Bounding an observable with 2-RDM conditions: 6 electrons in 6 orbitals of the cation [CH2+]N=NO

The cation CH₃N₂O⁺ (SMILES [CH2+]N=NO, with its heavy atoms numbered from the left). Its heavy atoms lie in the xy plane. Bond lengths in Å: C–N2 1.23; N2–N3 1.18; C–H6 1.09. We keep 6 electrons in 6 atom-centred combinations of RHF/cc-pVDZ orbitals, and freeze the other 24. They are 1 = sp(C→H6), 2 = s(H6), 3 = pz(N2), 4 = pz(N3), 5 = p(C), 6 = p(N2).

H = Σ h_pq E_pq + ½ Σ (pq|rs)(E_pq E_rs − δ_qr E_ps), where E_pq = a_p†a_q + b_p†b_q, and a and b annihilate up and down electrons. Our bounds are for this finite model, defined by these rounded integrals, with h_pq = h_qp, (pq|rs) = (qp|rs) = (rs|pq) and all others zero. Repulsion integrals under 2 were replaced by their mean field. All energies are in millihartree.
h11 = −2761, h22 = −2115, h33 = −2976, h44 = −2119, h55 = −2557, h66 = −2982, h12 = −417, h13 = 115, h14 = −23, h15 = −3, h16 = −5, h23 = −16, h24 = −10, h25 = −3, h26 = −2, h34 = −210, h56 = −163
(11|11) = 833, (11|22) = 512, (11|33) = 342, (11|44) = 206, (11|55) = 610, (11|66) = 346, (22|22) = 813, (22|33) = 242, (22|44) = 166, (22|55) = 372, (22|66) = 242, (33|33) = 741, (33|44) = 390, (33|55) = 351, (33|66) = 667, (44|44) = 725, (44|55) = 231, (44|66) = 376, (55|55) = 601, (55|66) = 366, (66|66) = 746
(12|12) = 16, (13|13) = 3, (15|15) = 67, (16|16) = 2, (25|25) = 4, (34|34) = 7, (36|36) = 38, (45|45) = 2, (46|46) = 2, (56|56) = 6
(11|12) = 7, (11|13) = 14, (11|14) = 2, (11|16) = 2, (11|24) = 3, (11|56) = −9, (22|12) = 32, (22|13) = 7, (22|14) = 3, (22|26) = 2, (22|56) = −4, (33|12) = −6, (33|13) = 4, (33|14) = −3, (33|23) = −9, (33|24) = 3, (33|56) = −9, (44|12) = −2, (44|13) = 4, (44|14) = −4, (44|34) = −3, (44|56) = −10, (55|12) = −11, (55|13) = 4, (55|15) = 3, (55|24) = 3, (55|34) = −2, (55|56) = −2, (66|12) = −6, (66|13) = 3, (66|14) = −3, (66|23) = −7, (66|24) = 2, (66|56) = −9
(13|56) = −2, (15|16) = −5, (15|36) = −3, (15|45) = 3

We want two-sided bounds on A = S3·S4, the spin correlation of pz(N2) and pz(N3), in the lowest singlet. Which conditions matter for it? The variational 2-RDM (two-electron reduced density matrix) lower bound, or bootstrap, is a semidefinite program. Its unknowns are the one- and two-body moments (expectation values), and it minimizes ⟨H⟩ under conditions that the true state meets. The moments that it finds, the minimizer, need not be those of any state. They can be taken real, and averaged over spin rotations. We start with the sum rules ⟨N⟩ = 6, ⟨E_pq N⟩ = 6⟨E_pq⟩ and ⟨S²⟩ = 0, and with ⟨O†O⟩ ≥ 0 for every O that removes two electrons (the P condition), adds two (Q) or moves one (G). To bound A, we minimize ⟨A⟩ or ⟨−A⟩ instead, with the ceiling ⟨H⟩ ≤ −11503.19, which is just above the energy of the trial state. At each step we try further conditions, going on to larger ones, up to a limit, if none gains much. We shortlist them by their results, and from that list keep the cheapest that narrows the range at least three quarters as much as the best. Tables also give the gain in the energy bound.

For orbital 1, say, α1 = a1†a1, β1 = b1†b1, α1′ = 1 − α1, n1 = E11, m1 = 2 − n1, q1 = n1 − 1, S1 is its spin, and s1 projects on single occupation. A configuration lists the number of electrons in each orbital. We compare with a trial state, here the lowest singlet eigenvector, at −11503.198. Its main configurations, with their weights rounded down, are 111111 19.8%, 111102 12.2%, 201111 11.1%, 112011 9.7%, 201102 7.9%, 202011 4.9%. Numbers are computed in floating point unless they are called proved. Proved bounds are rounded outwards. Unproved energies and gains can be off by 1 in their last digit, as we round them so that they add up. Working uses the printed numbers, an expectation value given without working uses the unrounded moments, and a 0 may be a small number rounded.

The trial state has ⟨A⟩ = −0.4559. Adding λA to H, made Hermitian, would change its energy by λ⟨A⟩ − ½χλ² to second order, with χ = 0.343 per hartree. So actual states with a small extra energy g can shift ⟨A⟩ by about √(2χg). P, Q and G bound the energy by −11510.267, which is g = 7.077 below the ceiling, and that suggests a range of ±0.0697. Diagonalizing H + λA for all λ shows that actual singlet states within that g shift it by −0.0675 and +0.0712 at most.

Step 1. The range is −0.5239 to −0.3870, a width of 0.1369. We always look at the end that is further from the trial state's value. Here that is the upper end, the minimizer of ⟨−A⟩. We show a few of the moments, rounded, in units of 10⁻⁴. We mostly pick ones that differ a lot from the trial state's, or that A or a test below depends on.
moment | meaning | trial state | minimizer
q3 | excess electrons in pz(N2) | 2058 | 2852
q4 | excess electrons in pz(N3) | −1933 | −2683
q1q6 | excess electrons in sp(C→H6) times excess electrons in p(N2) | 790 | 881
S1·S5 | spin correlation of sp(C→H6) and p(C) | 129 | 221
S3·S4 | spin correlation of pz(N2) and pz(N3) | −4559 | −3870
E31 | an electron from sp(C→H6) to pz(N2) | −1828 | −2156
E43 | an electron from pz(N2) to pz(N3) | 9025 | 9072
Against the trial state, the minimizer changes the terms of H that move no electrons by +4.87. Among the others, it saves most on moving an electron from sp(C→H6) to pz(N2) (−9.40).

In the first two steps we search separately for broken equations ⟨[H, E_pq]⟩ = 0, and may reserve a numbered test for one of them, even if other kinds of test promise more. To find the other numbered tests, we scan thousands of simple inequalities at the minimizer, and pick a few that it breaks, favouring short ones with a large estimated gain.

(1) An eigenstate's energy doesn't change to first order when pz(N2) is rotated into pz(N3), so ⟨[H, E43]⟩ = 0. We write out the commutator's largest terms, with the moments as plain numbers, and add the others last.
⟨[H, E43]⟩ = ⟨337 E43m3 + 321 E43n4 − 103 E43 − 291 E43q6 − 213.5 q3 + 213.5 q4 − 120 E43q5 + …⟩ = 337(0.2972) + 321(0.3017) − 103(0.9072) − 291(0.2663) − 213.5(0.2852) + 213.5(−0.2683) − 120(−0.2677) + 13.34 ≈ −46.64, which is impossible.

Erdahl's T2 condition is ⟨O†O + OO†⟩ ≥ 0 for any sum O of products of a creator followed by two annihilators. The three-body terms cancel.
(2) This tests the amplitude for moving a pair from sp(C→H6) to p(C) with the T2 operators u = a1†a5a6, v = b1†b5a6 and w = b5†b1a6, writing (u,v) for ⟨u†v + vu†⟩.
(u,u) = ⟨α1′α5α6 + α1α5′α6′⟩ = ⟨α1 − α1α5 − α1α6 + α5α6⟩ = 5935 − 2132 − 3804 + 4 = 3
(v,v) = ⟨β1′β5α6 + β1β5′α6′⟩ = ⟨β1 − β1β5 − β1α6 + β5α6⟩ = 5935 − 2132 − 3950 + 2958 = 2811
(w,w) = ⟨β1β5′α6 + β1′β5α6′⟩ = ⟨β5 − β1β5 + β1α6 − β5α6⟩ = 3622 − 2132 + 3950 − 2958 = 2482
(u,v) = ⟨a1†b5†b1a5⟩ = −147
(u,w) = ⟨a5†b5†b1a1⟩ = −124
(v,w) = 0
For O = 20u + v + w, (O,O) = 400(3) + 2811 + 2482 + 40(−147) + 40(−124) + 2(0) = −4347, which is impossible. The trial state gives 3836.

T1 is like T2, but for products of three annihilators. Three sets in braces give the orbitals for each of O's three factors. Doublet or quartet limits O to that spin. We can ask that a few orbitals have a positive reduced density matrix, with only the electron numbers and spins that the other orbitals can complete. Its higher moments are new unknowns, shared with any other condition on those orbitals. A triangle inequality says that the probabilities of an occupation pattern on three spin orbitals and of its opposite have a nonnegative sum. The Brillouin conditions are ⟨[H, E_pq]⟩ = 0, which holds in any eigenstate.
A condition's cost is its number of Lagrange multipliers: one for an equation or inequality, and r(r + 1)/2 for each spin block with r rows, which makes 2034 for P, Q and G.
To search for good orbitals for a type of condition, we estimate the gains of many choices for the end that we look at, solve with up to three of the most promising, and list the best for that end. Other candidates may just take the orbitals of a numbered test. In all we solve with 15 conditions, and list 9.
condition | cost | energy gain | least ⟨A⟩ | greatest ⟨A⟩ | width
(1) alone | 1 | 0.000 | −0.5198 | −0.3929 | 0.1269
density matrix of {1,2} | 15 | 0.000 | −0.5239 | −0.3870 | 0.1369
Brillouin conditions | 15 | 0.000 | −0.5165 | −0.3962 | 0.1203
T2 on {1,5}†{6}{1,5} | 46 | 0.387 | −0.5219 | −0.3886 | 0.1333
T2 on {1,2,3}†{5,6}{5,6} | 84 | 0.764 | −0.5193 | −0.3905 | 0.1288
(2) for every choice of orbitals | 120 | 0.392 | −0.5210 | −0.3884 | 0.1326
quartet T2 on {1,2,3,4,5,6}†{1,4}{2,4} | 171 | 0.878 | −0.5212 | −0.3932 | 0.1280
quartet T1 | 210 | 1.594 | −0.5163 | −0.3947 | 0.1216
all triangle inequalities | 440 | 0.006 | −0.5238 | −0.3871 | 0.1367
The Brillouin conditions close 0% of the energy gap, and 12% of the range. We keep the Brillouin conditions.

Step 2. We look at the lower end, the minimizer of ⟨A⟩.
moment | meaning | trial state | minimizer
s4 | pz(N3) singly occupied | 6344 | 7194
q3q5 | excess electrons in pz(N2) times excess electrons in p(C) | −282 | −114
S3·S4 | spin correlation of pz(N2) and pz(N3) | −4559 | −5165
S3·S6 | spin correlation of pz(N2) and p(N2) | 150 | 337
E31 | an electron from sp(C→H6) to pz(N2) | −1828 | −1906

(3) This tests the amplitude for moving a pair from pz(N2) to p(N2) with the T2 operators u = a3†a5a6, v = b3†a5b6 and w = b6†b3a5.
(u,u) = ⟨α3′α5α6 + α3α5′α6′⟩ = ⟨α3 − α3α5 − α3α6 + α5α6⟩ = 5856 − 2048 − 3811 + 3 = 0
(v,v) = ⟨β3′α5β6 + β3α5′β6′⟩ = ⟨β3 − β3α5 − β3β6 + α5β6⟩ = 5856 − 2270 − 3811 + 2918 = 2693
(w,w) = ⟨β3α5β6′ + β3′α5′β6⟩ = ⟨β6 + β3α5 − β3β6 − α5β6⟩ = 6483 + 2270 − 3811 − 2918 = 2024
(u,v) = ⟨a3†b6†b3a6⟩ = −225
(u,w) = ⟨−a6†b6†b3a3⟩ = 86
(v,w) = 0
For O = 16u + v − w, (O,O) = 256(0) + 2693 + 2024 + 32(−225) − 32(86) − 2(0) = −5235, which is impossible. The trial state gives 3621.

Braces limit O to some orbitals.
We solve with 11 conditions, and list 5.
condition | cost | energy gain | least ⟨A⟩ | greatest ⟨A⟩ | width
density matrix of {3,5,6} | 105 | 0.877 | −0.5110 | −0.3978 | 0.1132
T2 on {1,2,3,4,5}†{5}{4,5,6} | 380 | 1.036 | −0.5103 | −0.3987 | 0.1116
T2 on {3,5,6} | 423 | 0.410 | −0.5133 | −0.3966 | 0.1167
T1 on {4,5}{5,6}{1,2,3,5,6} | 433 | 2.883 | −0.5011 | −0.4065 | 0.0946
all triangle inequalities | 440 | 0.006 | −0.5164 | −0.3963 | 0.1201
We keep T1 on {4,5}{5,6}{1,2,3,5,6}.

Step 3. We look at the upper end, the minimizer of ⟨−A⟩.
moment | meaning | trial state | minimizer
s3 | pz(N2) singly occupied | 6216 | 5606
q3q4 | excess electrons in pz(N2) times excess electrons in pz(N3) | −3537 | −4121
S3·S4 | spin correlation of pz(N2) and pz(N3) | −4559 | −4065
E43 | an electron from pz(N2) to pz(N3) | 9025 | 9261
E61E53 | electrons from sp(C→H6) to p(N2) and from pz(N2) to p(C) | −28 | −128

(4) This tests the amplitude for moving two electrons from sp(C→H6) and pz(N2) to p(C) and p(N2) with the T1 operators u = a1a2a3, v = a2a5a6 and w = a2a3a4.
(u,u) = ⟨α1α2α3 + α1′α2′α3′⟩ = ⟨1 − α1 − α2 − α3 + α1α2 + α1α3 + α2α3⟩ = 4
(v,v) = ⟨α2α5α6 + α2′α5′α6′⟩ = ⟨1 − α2 − α5 − α6 + α2α5 + α2α6 + α5α6⟩ = 8
(w,w) = ⟨α2α3α4 + α2′α3′α4′⟩ = ⟨1 − α2 − α3 − α4 + α2α3 + α2α4 + α3α4⟩ = 9
(u,v) = ⟨−a5†a6†a3a1⟩ = −15
(u,w) = ⟨−a4†a1 + a4†a1α2 + a4†a1α3⟩ = 6
(v,w) = ⟨a5†a6†a4a3⟩ = 4
For O = 2u + 2v − w, (O,O) = 4(4) + 4(8) + 9 + 8(−15) − 4(6) − 4(4) = −103, which is impossible. The trial state gives 18.3.

The stability condition is ⟨[O†, [H, O]]⟩ ≥ 0 for every combination O of the E_pq, which keeps N and S and so can't lower the energy.
We solve with 19 conditions, and list 9.
condition | cost | energy gain | least ⟨A⟩ | greatest ⟨A⟩ | width
(4) alone | 1 | 0.095 | −0.5007 | −0.4071 | 0.0936
density matrix of {1,2,3} | 105 | 0.654 | −0.4987 | −0.4110 | 0.0877
doublet T1 on {2,3}{1,2,4}{1,3,4} | 171 | 0.752 | −0.4980 | −0.4119 | 0.0861
density matrices of {1,2,3}, {1,3,4}, {1,5,6} and {2,5,6} | 420 | 1.177 | −0.4951 | −0.4141 | 0.0810
quartet T2 on {1,2,3,5,6}†{1,3,4}{2,3,4} | 465 | 0.561 | −0.4991 | −0.4108 | 0.0883
stability condition | 666 | 0.000 | −0.5011 | −0.4065 | 0.0946
density matrix of {1,2,3,5} | 860 | 2.452 | −0.4869 | −0.4252 | 0.0617
T1 on {1,2,3,4,5} | 875 | 1.719 | −0.4924 | −0.4193 | 0.0731
T2 on {1,2,3,4}†{1,4}{1,2,3,4} | 1386 | 0.688 | −0.4984 | −0.4118 | 0.0866
We keep the density matrix of {1,2,3,5}.

Step 4. We look at the lower end, the minimizer of ⟨A⟩.
moment | meaning | trial state | minimizer
s3 | pz(N2) singly occupied | 6216 | 6616
s4 | pz(N3) singly occupied | 6344 | 6767
S3·S4 | spin correlation of pz(N2) and pz(N3) | −4559 | −4869
E43² | a pair from pz(N2) to pz(N3) | 2923 | 2555
E51² | a pair from sp(C→H6) to p(C) | −141 | −184

T2′ extends T2 by letting each of its two squares add its own single annihilators, on any of the same orbitals, to O.
We solve with 15 conditions, and list 7.
condition | cost | energy gain | least ⟨A⟩ | greatest ⟨A⟩ | width
T1 on {1,3}{1,3,4}{2,3,4} | 146 | 0.196 | −0.4851 | −0.4270 | 0.0581
density matrices of {1,3,4}, {1,5,6}, {3,5,6} and {4,5,6} | 420 | 0.557 | −0.4815 | −0.4305 | 0.0510
T2′ on {1,3,4} | 606 | 0.077 | −0.4862 | −0.4259 | 0.0603
T2 on {1,3,4,5,6}†{4,5}{5,6} | 750 | 0.148 | −0.4855 | −0.4264 | 0.0591
T1 on {1,3,4,5,6} | 875 | 0.347 | −0.4839 | −0.4287 | 0.0552
density matrices of {1,3,5,6} and {1,4,5,6} | 1720 | 1.080 | −0.4754 | −0.4374 | 0.0380
T2 on {1,4,5,6}†{1,4}{2,3,4,6} | 2236 | 0.413 | −0.4830 | −0.4290 | 0.0540
We keep the density matrices of {1,3,5,6} and {1,4,5,6}.

For comparison, we add whole conditions to P, Q and G in place of ours.
condition | cost | energy gap | width | width with the Brillouin conditions too
all of T1 | 2695 | 1.147 | 0.0562 | 0.0501
all of T2′ | 30201 | 0.142 | 0.0203 | 0.0181

For the conditions that we kept, the Lagrange multipliers write A and −A as constants plus terms with nonnegative expectation values (sum-of-squares certificates, too long to print). Rounding them and the trial state, checking in exact arithmetic and rounding the result outwards proves −0.4754 ≤ ⟨A⟩ ≤ −0.4373.